Closing an energy window from both sides: 5 electrons in 5 orbitals of the radical cation of malonaldehyde enol

C₃H₄O₂⁺, the radical cation of malonaldehyde enol (SMILES O=C/C=C\O, with its heavy atoms numbered from the left). Bond lengths in Å: C3–C4 1.36; C4–O5 1.30; C4–H8 1.09. We keep 5 electrons in 5 localized ROHF/6-31G orbitals of the doublet, and freeze the other 32. Filled in the mean field: 1 = σ(C4–H8), 2 = π(C4–O5). Half filled: 3 = π(C3–C4). Empty: 4 = π*(C3–C4), 5 = σ*(C4–H8).

H = Σ h_pq E_pq + ½ Σ (pq|rs)(E_pq E_rs − δ_qr E_ps), where E_pq = a_p†a_q + b_p†b_q, and a and b annihilate up and down electrons. Our bounds are for this finite model, defined by these rounded integrals, with h_pq = h_qp, (pq|rs) = (qp|rs) = (rs|pq) and all others zero. Repulsion integrals under 5 were replaced by their mean field. All energies are in millihartree.
h11 = −2705, h22 = −2442, h33 = −1864, h44 = −1934, h55 = −1750, h12 = −1, h13 = −7, h14 = −11, h15 = −191, h23 = 3, h24 = 87, h34 = 332, h35 = 12, h45 = 12
(11|11) = 712, (11|22) = 330, (11|33) = 317, (11|44) = 434, (11|55) = 649, (22|22) = 636, (22|33) = 311, (22|44) = 387, (22|55) = 320, (33|33) = 412, (33|44) = 408, (33|55) = 303, (44|44) = 488, (44|55) = 410, (55|55) = 651
(12|12) = 8, (13|13) = 11, (14|14) = 33, (15|15) = 159, (23|23) = 57, (24|24) = 70, (25|25) = 5, (34|34) = 115, (35|35) = 6, (45|45) = 20
(11|13) = 12, (11|14) = 8, (11|15) = 20, (11|23) = 40, (11|24) = −78, (11|34) = −94, (11|35) = −5, (22|15) = 62, (22|23) = −104, (22|24) = 78, (22|34) = −109, (33|13) = −6, (33|15) = 54, (33|23) = 30, (33|24) = −14, (33|34) = 44, (44|15) = 97, (44|23) = 32, (44|24) = −48, (44|34) = −36, (55|13) = 12, (55|14) = 5, (55|15) = −21, (55|23) = 34, (55|24) = −68, (55|34) = −86, (55|35) = −7
(12|13) = 8, (12|14) = −15, (12|25) = 5, (12|35) = 5, (12|45) = −11, (13|14) = −17, (13|25) = 5, (13|34) = −6, (13|35) = 6, (13|45) = −12, (14|25) = −10, (14|35) = −11, (14|45) = 23, (15|23) = 12, (15|24) = −26, (15|34) = −32, (15|35) = 7, (23|24) = −56, (23|34) = 21, (24|34) = 15, (25|35) = 5, (25|45) = −9, (35|45) = −10

We want a narrow window on the energy E of the lowest doublet. Is the lower bound or the trial state more at fault? The variational 2-RDM (two-electron reduced density matrix) lower bound, or bootstrap, is a semidefinite program. Its unknowns are the one- and two-body moments (expectation values), and it minimizes ⟨H⟩ under conditions that the true state meets. The moments that it finds, the minimizer, need not be those of any state. They can be taken real, and averaged over spin rotations. For an open shell, averaging over rotations makes the program smaller but the bound weaker. We start with the sum rules ⟨N⟩ = 5, ⟨E_pq N⟩ = 5⟨E_pq⟩ and ⟨S²⟩ = ¾, and with ⟨O†O⟩ ≥ 0 for every O that removes two electrons (the P condition), adds two (Q) or moves one (G). At each step we try further conditions, going on to larger ones, up to a limit, if none gains much. We shortlist them by their results, and from that list keep the cheapest that gains at least three quarters as much as the best. We then try some larger trial states, and take the smallest that would gain more than that condition did. As if full CI were out of reach, we allow at most 63 coefficients.

For orbital 1, say, α1 = a1†a1, β1 = b1†b1, α1′ = 1 − α1, n1 = E11, m1 = 2 − n1, q1 = n1 − 1, S1 is its spin, and s1 and d1 project on single and double occupation. A configuration lists the number of electrons in each orbital. The upper bound comes from a cheap configuration-interaction (CI) trial state, here CI in the configurations 22100, 02102 and 20120, at −8335.503. Its main configurations, with their weights rounded down, are 22100 98.9%, 02102 0.76%, 20120 0.25%. We start from the minimizer's likeliest configuration, and add others, now and later, in order of their gains in perturbation theory. Numbers are computed in floating point unless they are called proved. Proved bounds are rounded outwards. Unproved energies and gains can be off by 1 in their last digit, as we round them so that they add up. Working uses the printed numbers, an expectation value given without working uses the unrounded moments, and a 0 may be a small number rounded.

Step 1. P, Q and G give −8349.221, which leaves a gap of 13.718. We show a few of the moments, rounded, in units of 10⁻⁴. We mostly pick ones that differ a lot from the trial state's, or that a test below depends on.
moment | meaning | trial state | minimizer
m2 | holes in π(C4–O5) | 50 | 273
n4 | electrons in π*(C3–C4) | 50 | 217
m2n4 | holes in π(C4–O5) times electrons in π*(C3–C4) | 101 | 414
m2q3 | holes in π(C4–O5) times excess electrons in π(C3–C4) | 0 | 93
q3n4 | excess electrons in π(C3–C4) times electrons in π*(C3–C4) | 0 | 24
E43² | a pair from π(C3–C4) to π*(C3–C4) | 0 | −90
E32E42 | electrons from π(C4–O5) to π(C3–C4) and from π(C4–O5) to π*(C3–C4) | 0 | 678
Against the trial state, the minimizer changes the terms of H that move no electrons by +18.59. Among the others, it saves most on moving two electrons from π(C4–O5) to π(C3–C4) and π*(C3–C4) (−7.59), then an electron from π(C4–O5) to π*(C3–C4) (−5.16), then two electrons from σ(C4–H8) and π(C3–C4) to π*(C3–C4) and σ*(C4–H8) (−3.76).

Erdahl's T1 condition is ⟨O†O + OO†⟩ ≥ 0 for any sum O of products of three annihilators. The three-body terms cancel. T2 is like T1, but for products of a creator followed by two annihilators. The negative eigenvalues of the whole T1 matrix, over spin orbitals, add up to −828 in those units, with most weight on products of the orbitals 234 (15%), 124 (13%), 135 (12%) and 145 (8%). Those of T2 add up to −3753, led by 4†24 (6%), 4†34 (5%), 3†24 (5%) and 5†24 (5%).

To find the numbered tests, we scan thousands of simple inequalities at the minimizer, and pick a few that it breaks, favouring short ones with a large estimated gain.

(1) An orbital that is empty or doubly occupied acts as a spin ½ (Anderson's pseudospin), which adding a pair flips. W = ¼[(n3 − 1)(n4 − 1) − (E34² + E43²)] is a product of the pseudospins of π(C3–C4) and π*(C3–C4). It is ¼ or −¾ if neither is singly occupied, and otherwise 0. So W ≤ ¼(1 − s3).
⟨¼(1 − s3) − W⟩ = ⟨¼ + ¼ q3 − ¼ s3 − ¼ q3n4 + ½ E43²⟩ = 2500 + ¼(66) − ¼(9925) − ¼(24) + ½(−90) = −15.75, which is impossible. The trial state gives 0.

(2) X = α3 + α4 − α2′ takes integer values, so X(X − 1) ≥ 0.
⟨½X(X − 1)⟩ = ⟨α2′ − α2′α3 − α2′α4 + α3α4⟩ = 137 − 96 − 106 + 53 = −12, which is impossible. The trial state gives 0.

Three sets in braces give the orbitals for each of O's three factors. We can ask that a few orbitals have a positive reduced density matrix, with only the electron numbers and spins that the other orbitals can complete. Its higher moments are new unknowns, shared with any other condition on those orbitals.
A condition's cost is its number of Lagrange multipliers: one for an equation or inequality, and r(r + 1)/2 for each spin block with r rows, which makes 1000 for P, Q and G. Its least eigenvalue is that of its matrix at the current minimizer, in the moments' units, with a row for each distinct product of operators. Its gain is the rise in the bound when we add it and solve again. A density matrix has a row for each allowed state. Higher moments are chosen to make the least eigenvalue as large as possible, even where kept conditions share them.
To search for good orbitals for a type of condition, we estimate the gains of many choices, solve with up to three of the most promising, and list the best. Other candidates may just take the orbitals of a numbered test. In all we solve with 12 conditions, and list 6.
condition | cost | least eigenvalue | gain
(1) alone | 1 | – | 0.103
(2) for every choice of orbitals | 10 | – | 0.118
density matrix of {3,4} | 15 | −11 | 0.341
T1 on {2,3}{3,4}{3,4} | 22 | −29 | 0.625
density matrix of {2,3,4} | 103 | −6.0 | 1.196
T2 on {2,4}†{2,3}{2,4} | 126 | −54 | 0.706
We keep the density matrix of {2,3,4}, and the gap falls to 12.522.

We can also lower the upper bound. The trial state has 3 coefficients, one for each spin-adapted configuration, and we try some with more.
trial state | coefficients | fall in energy
the same CI with 20210, 21110, 11111 and 12011 added | 13 | 6.690
CI with a fixed number of electrons in each group of orbitals (2 in {1,5}, 2 in {2,4}, 1 in {3}) | 17 | 2.617
CISD (up to two electrons moved from 22100) | 46 | 9.239
multireference CISD (up to two electrons moved from 22100 or 02102) | 63 | 9.553
We move to the same CI with 20210, 21110, 11111 and 12011 added, at −8342.193, and the gap falls to 5.832.

Step 2.
moment | meaning | trial state | minimizer
d5 | σ*(C4–H8) doubly occupied | 74 | 86
m2 | holes in π(C4–O5) | 153 | 261
n4 | electrons in π*(C3–C4) | 132 | 210
n4n5 | electrons in π*(C3–C4) times electrons in σ*(C4–H8) | 16 | 123
E42 | an electron from π(C4–O5) to π*(C3–C4) | −333 | −323

The negative eigenvalues of T1 add up to −478, led by 135 (14%), 145 (12%), 234 (10%) and 124 (9%). Those of T2 add up to −2163, led by 4†15 (7%), 1†15 (6%), 2†15 (6%) and 3†15 (5%).

(3) This tests the amplitude for moving a pair from π*(C3–C4) to σ*(C4–H8) with the T2 operators u = b4†b1a5, v = b4†a1b5 and w = b5†b1a4, writing (u,v) for ⟨u†v + vu†⟩.
(u,u) = ⟨β1β4′α5 + β1′β4α5′⟩ = ⟨α5 + β1′β4 − β1′α5 − β4α5⟩ = 98 + 30 − 92 − 40 = −4, which is already impossible
(v,v) = ⟨α1β4′β5 + α1′β4β5′⟩ = ⟨β5 + α1′β4 − α1′β5 − β4β5⟩ = 98 + 35 − 92 − 21 = 20
(w,w) = ⟨β1α4β5′ + β1′α4′β5⟩ = ⟨α4 − β1′α4 + β1′β5 − α4β5⟩ = 105 − 35 + 97 − 40 = 127
(u,v) = ⟨−a1†b5†b1a5⟩ = −5
(u,w) = ⟨−a5†b5†b4a4⟩ = −29
(v,w) = 0
For O = 6u + v + w, (O,O) = 36(−4) + 20 + 127 + 12(−5) + 12(−29) + 2(0) = −405, which is impossible. The trial state gives 169.

(4) The spin of σ*(C4–H8) can't pair fully with σ(C4–H8) and π*(C3–C4) at once. They have spin j ≤ 1, and its product with a spin ½ is at least −(j + 1)/2. So S5·(S1 + S4) ≥ −s5.
⟨s5 + S1·S5 + S4·S5⟩ = 24 + (−7) + (−28) = −11, which is impossible. The trial state gives 0.2.

T2′ extends T2 by letting each of its two squares add its own single annihilators, on any of the same orbitals, to O. Braces limit O to some orbitals.
We solve with 16 conditions, and list 8.
condition | cost | least eigenvalue | gain
(3) with any coefficients | 6 | −11 | 0.120
T1 on {1,4,5} | 37 | −11 | 0.343
T2 on {2,3,4}†{5}{1,5} | 51 | −25 | 0.295
(3) for every choice of orbitals | 60 | – | 0.116
density matrix of {1,4,5} | 103 | −1.2 | 0.790
T2 on {2,4}†{2,3}{2,4} | 126 | 4.4 | 0.000
T1 on {1,3,4,5} | 220 | −33 | 1.132
T2′ on {1,3,4}†{1}{3,5} | 231 | −15 | 0.440
The last addition has cut the gain of T2 on {2,4}†{2,3}{2,4} from 0.706 to 0.000. We keep T1 on {1,3,4,5}, and the gap falls to 4.700.

trial state | coefficients | fall in energy
the same CI with 02120 and 21200 added | 15 | 1.148
the same CI with 02120, 21200, 21020 and 11201 added | 18 | 1.950
the same CI with 02120, 21200, 21020, 11201, 02210, 22010, 12101 and 00122 added | 23 | 2.499
CI with at most one singly occupied orbital | 30 | −1.095
We move to the same CI with 02120 and 21200 added, at −8343.341, and the gap falls to 3.552.

Step 3.
moment | meaning | trial state | minimizer
m1m2 | holes in σ(C4–H8) times holes in π(C4–O5) | 8 | 105
m2n5 | holes in π(C4–O5) times electrons in σ*(C4–H8) | 8 | 109
S2·S4 | spin correlation of π(C4–O5) and π*(C3–C4) | −4 | −2
S2·S5 | spin correlation of π(C4–O5) and σ*(C4–H8) | 2 | 18
E42² | a pair from π(C4–O5) to π*(C3–C4) | −1198 | −1373
Against the trial state, the minimizer changes the terms of H that move no electrons by +6.26. Among the others, it saves most on moving a pair from π(C4–O5) to π*(C3–C4) (−1.22), then an electron from π(C4–O5) to π*(C3–C4) (−1.01), then a pair from σ(C4–H8) to σ*(C4–H8) (−0.90).

The negative eigenvalues of T1 add up to −301, led by 125 (16%), 145 (13%), 234 (11%) and 245 (8%). Those of T2 add up to −1491, led by 1†15 (7%), 4†15 (6%), 5†15 (6%) and 1†14 (6%).

(5) While π(C4–O5) holds one electron, the other orbitals have spin 0 or 1, to make ½ in all. Then S2·S = ½(S² + S2² − (S − S2)²) is ¾ or −¼. So S2·S ≤ ¾ s2.
⟨S2·S⟩ = ⟨¾ s2 + S1·S2 + S2·S3 + S2·S4 + S2·S5⟩ = ¾(82) + (−7) + 0 + (−2) + 18 = 70.5
⟨¾ s2 − S2·S⟩ = ¾(82) − 70.5 = −9, which is impossible. The trial state gives 5.6. Mixing in 9/14.6 ≈ 62% of the trial state would repair it, so alone it can close at most that much of the gap.

(6) The spin of π(C4–O5) can couple to σ*(C4–H8) only while that holds one electron, and S2·S5 is −¾ in a singlet and ¼ in a triplet. So S2·S5 ≤ ¼ s5.
⟨¼ s5 − S2·S5⟩ = ¼(21) − 18 = −12.75, which is impossible. The trial state gives 2.4.

We solve with 14 conditions, and list 9.
condition | cost | least eigenvalue | gain
(5) alone | 1 | – | 0.066
(5) for every choice of orbitals | 5 | – | 0.066
density matrix of {2,5} | 15 | −6.2 | 0.074
(6) for every choice of orbitals | 20 | – | 0.112
T1 on {1,2,5} | 37 | −16 | 0.143
T1 on {1}{1,2,3}{1,4,5} | 88 | −20 | 0.414
density matrix of {1,2,5} | 103 | −1.6 | 0.388
density matrix of {1,4,5} | 103 | −0.81 | 0.340
T2 on {1,5}†{1,5}{2,3,4} | 378 | −24 | 0.735
We keep T2 on {1,5}†{1,5}{2,3,4}, and the gap falls to 2.817.

trial state | coefficients | fall in energy
the same CI with 21020 and 02210 added | 17 | 0.860
the same CI with 21020, 02210, 11201 and 22010 added | 20 | 1.181
CISD (up to two electrons moved from 22100) | 46 | 1.401
multireference CISD (up to two electrons moved from 22100 or 02102) | 63 | 1.715
We move to the same CI with 21020 and 02210 added, at −8344.201, and the gap falls to 1.957.

Step 4.
moment | meaning | trial state | minimizer
m1m2 | holes in σ(C4–H8) times holes in π(C4–O5) | 8 | 88
m1q3 | holes in σ(C4–H8) times excess electrons in π(C3–C4) | −5 | 36
m2n5 | holes in π(C4–O5) times electrons in σ*(C4–H8) | 8 | 86
E51² | a pair from σ(C4–H8) to σ*(C4–H8) | −1689 | −1733
E41E53 | electrons from σ(C4–H8) to π*(C3–C4) and from π(C3–C4) to σ*(C4–H8) | −4 | 161

The negative eigenvalues of T1 add up to −165, led by 234 (13%), 135 (10%), 124 (9%) and 125 (8%). Those of T2 add up to −688, led by 5†15 (7%), 4†15 (6%), 2†15 (5%) and 1†15 (5%).

We solve with 9 conditions, and list 5.
condition | cost | least eigenvalue | gain
T1 on {1}{1,2,3}{1,4,5} | 88 | −5.6 | 0.035
density matrices of {1,2,4}, {1,2,5}, {1,4,5} and {2,4,5} | 412 | −0.73 | 0.194
all of T1 | 875 | −18 | 0.578
T2 on {1,5}†{3,4,5}{1,2,4,5} | 991 | −10 | 0.063
T2′ on {1,4,5}†{2,4}{1,3,4} | 1066 | −8.6 | 0.047
We keep all of T1, and the gap falls to 1.379.

trial state | coefficients | fall in energy
the same CI with 11201, 22010, 00122 and 12101 added | 23 | 0.491
the same CI with 11201, 22010, 00122, 12101, 12110, 00212, 01112 and 12002 added | 29 | 0.737
CISD (up to two electrons moved from 22100) | 46 | 0.541
multireference CISD (up to two electrons moved from 22100 or 02102) | 63 | 0.855
We move to the same CI with 11201, 22010, 00122, 12101, 12110, 00212, 01112 and 12002 added, at −8344.938, and the gap falls to 0.642.

We stop here, at our limit of four steps.

These four additions cost 1576. Leaving out each addition in turn would lose 0.012, 0.000, 0.009 and 0.578. So T1 on {1,3,4,5} could now be dropped. For comparison, with the last trial state, P, Q and G would leave 0.668 with all of T1 at a cost of 875, or 0.206 with all of T2′ at a cost of 10455.

For the member of the multiplet with Sz = S, which S₊ annihilates, instead of the average over rotations, P, Q and G alone would cost 2795 and leave an energy gap of 1.612.

For the conditions that we kept, the Lagrange multipliers write H as a constant plus terms with nonnegative expectation values (a sum-of-squares certificate, too long to print). Rounding them and the trial state, checking in exact arithmetic and rounding the result outwards proves −8345.581 ≤ E ≤ −8344.938.
Evaluating the certificate in the trial state shows where the remaining gap is, rounded so as to add up: 0.067 in P, 0.024 in Q, 0.192 in G, 0.036 in the density matrix of {2,3,4}, 0.025 in T2 on {1,5}†{1,5}{2,3,4} and 0.298 in all of T1. The other condition has under 0.001. Full CI, which is affordable here, gives −8345.104, so 0.166 of the gap is the trial state's own error.